Three strictly correlated electrons in a dot of 14 squares

In the continuous plane, the density ρ is constant on unit squares, listed with their lowest corners: A (0,0) 0.2, B (1,0) 0.1, C (2,0) 0.1, D (3,0) 0.1, E (4,0) 0.2, F (1,1) 0.15, G (2,1) 0.25, H (3,1) 0.3, J (4,1) 0.35, K (5,1) 0.3, L (2,2) 0.35, M (3,2) 0.3, P (4,2) 0.2, Q (3,3) 0.1. Pairs at distance d repel with w = 1/√(d² + 1). V is the least mean repulsion of any plan, a joint distribution of the 3 positions with density ρ.

Bounds on V are rounded outwards (lower ones down, upper ones up), and the constant κ is rounded up. Gaps come from the printed numbers.

With ∫rρ = (10.05, 4.85) and ∫r²ρ = 49.30, the mean d² of a pair is at most about (49.30 − 124.53/3) = 7.79, which would need a fixed centre of mass. As w is falling and convex in d², V ≥ 1.011.

A plan on cell centres becomes a continuous one, with the same distances, when all particles slide together across their cells. This one gives V ≤ 1.197:
probability | cells | d² | repulsion, rounded
0.1 | AEM | 16, 13, 5 | 0.243 + 0.267 + 0.408 = 0.918
0.05 | AHP | 10, 20, 2 | 0.302 + 0.218 + 0.577 = 1.097
0.05 | AJL | 17, 8, 5 | 0.236 + 0.333 + 0.408 = 0.977
0.1 | BJM | 10, 8, 2 | 0.302 + 0.333 + 0.577 = 1.212
0.1 | CJL | 5, 4, 5 | 0.408 + 0.447 + 0.408 = 1.263
0.1 | DLP | 5, 5, 4 | 0.408 + 0.408 + 0.447 = 1.263
0.05 | EGM | 5, 5, 2 | 0.408 + 0.408 + 0.577 = 1.393
0.05 | EGP | 5, 4, 5 | 0.408 + 0.447 + 0.408 = 1.263
0.15 | FHK | 4, 16, 4 | 0.447 + 0.243 + 0.447 = 1.137
0.1 | GJQ | 4, 5, 5 | 0.447 + 0.408 + 0.408 = 1.263
0.05 | GKM | 9, 2, 5 | 0.316 + 0.577 + 0.408 = 1.301
0.1 | HKL | 4, 2, 10 | 0.447 + 0.577 + 0.302 = 1.326

For a lower bound, take any plan and round each coordinate up or down at random, independently and without bias, to a mesh of spacing h. That adds a variance of h²/6 on average, so if w″ ≤ κ the repulsion rises by at most κh²/6 for each pair and axis, or κh² in all. Here w″ peaks at d² = 1.5, and κ = 0.203 suffices. Whatever the plan, each cell's weight goes equally to its corners, giving node occupations m. So for any potential u on the nodes, the rounded plan costs at least the mesh bound, Σmu + min(repulsion − Σu), minimized over all their configurations. For h = 1, with an optimal u rounded:
y = 0, x = 0, 1, 2, 3, 4, 5: m = 0.05, 0.075, 0.05, 0.05, 0.075, 0.05; u = 0, 0.102, 0.226, 0.331, 0.335, 0.23
y = 1, x = 0, 1, 2, 3, 4, 5, 6: m = 0.05, 0.1125, 0.15, 0.1875, 0.2375, 0.2125, 0.075; u = 0.041, 0.194, 0.391, 0.57, 0.612, 0.408, 0.199
y = 2, x = 1, 2, 3, 4, 5, 6: m = 0.0375, 0.1875, 0.3, 0.2875, 0.2125, 0.075; u = 0.214, 0.423, 0.667, 0.68, 0.441, 0.231
y = 3, x = 2, 3, 4, 5: m = 0.0875, 0.1875, 0.15, 0.05; u = 0.318, 0.46, 0.436, 0.294
y = 4, x = 3, 4: m = 0.025, 0.025; u = 0.258, 0.234
Rounded down, Σmu is 1.3089 and the minimum is −0.2118, with particles at (4, 1), (1, 2) and (4, 3).

Finer meshes, with upper bounds from sliding plans across cells of side h (the best of which stands for V in gap/V), give
h | nodes | mesh bound | κh², rounded up | V ≥ | V ≤ | gap/V | time
1 | 25 | 1.097 | 0.203 | 0.894 | 1.197 | 26% | 0.02 s
1/2 | 77 | 1.129 | 0.051 | 1.078 | 1.154 | 6.6% | 0.06 s
1/3 | 157 | 1.136 | 0.023 | 1.113 | 1.147 | 3.0% | 0.3 s
1/4 | 265 | 1.1382 | 0.0127 | 1.1255 | 1.1442 | 1.6% | 1 s

Averages over the finest plan (uncertified):
one electron in | the others' centre | nearest neighbour
A, around (0.5, 0.5) | (3.8, 1.8) | 3.1
B, around (1.5, 0.5) | (3.9, 2.0) | 2.6
C, around (2.5, 0.5) | (3.7, 2.3) | 2.2
D, around (3.5, 0.5) | (3.6, 2.4) | 2.1
E, around (4.5, 0.5) | (3.1, 2.1) | 2.2
F, around (1.5, 1.5) | (4.3, 1.6) | 2.3
G, around (2.5, 1.5) | (4.1, 1.7) | 2.0
H, around (3.5, 1.5) | (3.4, 1.8) | 1.9
J, around (4.5, 1.5) | (2.2, 1.5) | 1.8
K, around (5.5, 1.5) | (2.8, 1.8) | 2.2
L, around (2.5, 2.5) | (3.9, 1.3) | 1.9
M, around (3.5, 2.5) | (3.2, 1.0) | 1.9
P, around (4.5, 2.5) | (3.0, 1.2) | 2.1
Q, around (3.5, 3.5) | (3.4, 1.2) | 2.2